Weighted clusters for the SU(3) Heisenberg model on the doubly decorated body-centred cubic lattice, J = (1, 1)

SU(3) spins, each with three colours, sit on the infinite body-centred cubic lattice with two extra sites in a row on every bond. Its 3D cell has nine sites (A, B1 to B8), and B4(−1,−1,−1) is B4 shifted by (−1,−1,−1) cells. Each cell's twelve bonds form two symmetry classes:
class 1, J₁ = 1: A–B1, A–B2, A–B3, A–B4, A–B5, A–B6, A–B7, A–B8 (making eight-arm stars)
class 2, J₂ = 1: B1–B4(−1,−1,−1), B2–B3(1,0,0), B5–B8(0,1,0), B6–B7(0,0,−1) (making dimers)
H = Σ J Pᵢⱼ counts each bond once. Pᵢⱼ swaps two sites' colours. Bound the ground-state energy per site, e.

Bounds are rounded outwards (lower ones down, upper ones up), and a tiny safety margin can shift even round values. Gaps and percentages come from the printed numbers.

Let p₁, p₂ be the means of ⟨P⟩ over each class. Then e = (8/9)p₁ + (4/9)p₂. The contents of Young diagrams with at most three rows show p₂ ≥ −1 on a bond and 8p₁ ≥ −2 on an eight-arm star. Multiplying by 4/9 and 1/9 and summing gives e ≥ −0.6667.

Any state bounds e from above. These repeat a unit along the given cell vectors, perhaps with commuting or disjoint gates on top, so that interval arithmetic can evaluate them on the infinite lattice.
optimized unit | repeated by | e ≤
nine unentangled spins | (1,0,0) (0,1,0) (0,0,1) | 10⁻⁶
two 9-site clusters | (1,1,0) (1,0,1) (0,1,1) | −0.5384
one 9-site cluster joined by one 3-site and one 2-site gate | (1,0,0) (0,1,0) (0,0,1) | −0.5856

For Anderson's cluster bound, spread one cell's total couplings, 8 for p₁ and 4 for p₂, over the matching terms in a cluster, to make an operator W. Averaged over its symmetry copies, ⟨W⟩ = 9e in the ground state, so e ≥ λ/9 for its lowest eigenvalue λ. The weights can be tuned, and other terms added with weights that cancel over equivalent places, since neither changes that average. These are five of 29 clusters tried with tuned weights, each the best trade-off of bound and simplicity in its size range, except III, picked as a weaker contrast:
I, B1 with its two neighbours and two further sites: B1, B4(−1,−1,−1), A, B4, B1(1,1,1)
II, B1 with its two neighbours and four further sites: B1, B4(−1,−1,−1), A, B4, B2, B5, B7
III, a class-2 bond with its two neighbours and four further sites: B1, B4(−1,−1,−1), A, A(−1,−1,−1), B4, B1(−1,−1,−1), B1(1,1,1), B4(−2,−2,−2)
IV, A with seven of its eight neighbours and one further site: A, B1, B2, B5, B7, B3, B6, B8, B4(−1,−1,−1)
V, A with its eight neighbours and two further sites: A, B1, B4, B2, B5, B7, B3, B6, B8, B4(−1,−1,−1), B1(1,1,1)

The table has certified lower bounds on e, with the number of free weights in brackets. The gap is from a row's best bound to the best trial state's energy, relative to 1.0300, that state's depth below the infinite-temperature energy 4/9.
cluster | sites | bonds by class | equal weights | tuned weights | added pair terms | added three-site terms | gap | seconds
I | 5 | 2+2 | −1.0235 | none free | none free | none free | 43% | <0.1
II | 7 | 5+1 | −0.7844 | −0.7633 (2) | −0.7602 (3) | −0.7600 (5) | 17% | 0.4
III | 8 | 4+3 | −0.9972 | −0.9748 (2) | −0.9748 (4) | −0.9748 (8) | 38% | 0.6
IV | 9 | 7+1 | −0.6896 | −0.6801 (2) | −0.6801 (5) | −0.6790 (15) | 9.1% | 2
V | 11 | 8+2 | −0.6562 | −0.6480 (1) | −0.6453 (4) | not run | 5.8% | 6
On V, tuned weights close 12% of the gap from −0.6562 and added pair terms 3.8%. The 7 sites of II beat the 8 of III by 0.2148.

Number the sites of V from 1 to 11. Each row's terms share its weight evenly.
for | terms | equal weight | mean in a ground state of that W | tuned weight
p₁ | 1–2, 1–3 | 2 | −0.102 | 2.8
p₁ | 1–4, 1–5, 1–6, 1–7, 1–8, 1–9 | 6 | −0.292 | 5.2
p₂ | 2–10, 3–11 | 4 | −0.987 | 4
Equal weights let p₁ be −0.292 on 1–4 but −0.102 on the equivalent 1–2. Tuning gives these two terms the weights 0.87 and 1.4, and both means become −0.241 in a mixture of the tuned W's lowest states. For the Young diagrams [5,5,1], [6,4,1], [7,3,1], [8,2,1], [5,4,2], W's lowest levels are −5.8317, −5.8258, −5.8076, −5.7406, −5.3858, and no other sector goes below the least of them. With these rounded weights, interval Cholesky factorization proves W ≥ −5.8317, so e ≥ −0.6480.

The best lower bound is the table's entry for V with added pair terms, whose certificate isn't printed. So −0.6453 ≤ e ≤ −0.5856, which is 0.5856 to 0.6453 below the unentangled state's 0. Diagonalizing 9 sites with periods (1,0,0) (0,1,0) (0,0,1) gives an uncertified −0.6667, which the lower bound rules out for the infinite lattice.
uncertified mean | optimum of cluster V | best trial state | difference × coefficient in e
p₁ | −0.2387 | −0.1809 | 0.0514
p₂ | −0.9745 | −0.9561 | 0.0082
The last column adds up to 0.0596, which differs from cluster V's gap of 0.0597 owing to rounding.

Retuning cluster IV, without added terms, at other values of J₂ gives these bounds, beside its uncertified means:
J₂ | e ≥ | p₁ | p₂
0.25 | −0.3571 | −0.28 | −0.95
0.5 | −0.4635 | −0.28 | −0.96
0.75 | −0.5713 | −0.28 | −0.98
1.25 | −0.7894 | −0.27 | −0.99
1.5 | −0.8991 | −0.27 | −0.99
2 | −1.1194 | −0.27 | −0.99
Used as a trial state at another J₂, the original ground state has energy e + ((4/9)p₂)(J₂ − 1), which can't be below that row's bound. Since e ≤ −0.5856, J₂ = 0.25 gives p₂ ≤ (−0.3571 + 0.5856)/(−1/3) ≤ −0.685.